The dipole polarizability of a well with a hard wall, in two dimensions

One particle moves in the 2D continuum with H = −½∇² + V and V = −2/(1 − r²) for r < 1, with a hard wall at r = 1. The positive function ψ = 1 − r² solves Hψ = Eψ with E = 0, and so is the ground state. For W = r cos φ, bound α = 2⟨Wψ|(H − E)⁻¹|Wψ⟩/⟨ψ|ψ⟩ from both sides, using only averages in ψ. Bounds are rounded outwards. Widths are taken from the printed bounds; other table entries, intermediate steps and diagnostics use unrounded values.

As an exception, percentages come from the printed numbers.

The density ψ² has ⟨r²⟩ = 1/4 and ⟨r⁴⟩ = 1/10. With u = rψ′/ψ, ⟨u²⟩ = 4, ⟨u²r²⟩ = 3 and ⟨u²r⁴⟩ = 12/5, and by parts ⟨2urᵏ⟩ = −(k + 2)⟨rᵏ⟩. The angular factor Y = cos φ has mean square 1/2, and −r²∇²Y = Y.

For a trial response Fψ, the energy above E is ½⟨|∇F|²⟩, so Hylleraas's principle reads α ≥ ⟨4FW − |∇F|²⟩. With F = f(r)Y this is (1/2)⟨4fr − f′² − f²/r²⟩. The best multiple of r gives Kirkwood's α ≥ (1/2)×(1/2)²/2 = 1/16 = 0.0625. Adding r³ gives the matrix [2, 1; 1, 1] and source v = (1/2, 1/5), so f = 3r/10 − r³/10 and α ≥ (1/2)×(13/100) = 13/200 = 0.065.

From above, take any flow J that carries the induced charge, −∇·(ψ²J) = 2ψ²W. Then ⟨4FW − |∇F|²⟩ = ⟨|J|² − |J − ∇F|²⟩, so α ≤ ⟨|J|²⟩ (Thomson's principle), with no need for a gap. For J = aY r̂ + br∇Y, any a(r) fixes b = 2r² + ra′ + (1 + 2u)a, and α ≤ (1/2)⟨a² + b²⟩. A purely angular flow gives α ≤ 2⟨r⁴⟩ = 1/5 = 0.2. For a = c, the bound is (1/2)[2/5 − 2×(3/2)c + Bc²], with B = 4×4 − 2 = 14. At c = 3/28 it is α ≤ 67/560 ≈ 0.1197. Two terms have B = [14, 9; 9, 7] and the source 3v, so a = 3/10 − 3r²/10 and α ≤ 13/200 = 0.065.

With n terms on each side (powers 1, 3, 5, 7, … in f, and one lower in a):
n | ms | α ≥ | α ≤ | width/α
1 | 1 | 0.062 | 0.120 | 89%
2 | 1 | 13/200 | 13/200 | 0

The bounds meet, so J = ∇F and α is exact. Kirkwood's value, 1/16, is 3.8% too low. Read backwards with the last row, Unsöld's α ≤ 2⟨W²⟩/Δ limits the gap Δ from E to this channel's spectrum to at most 3.847.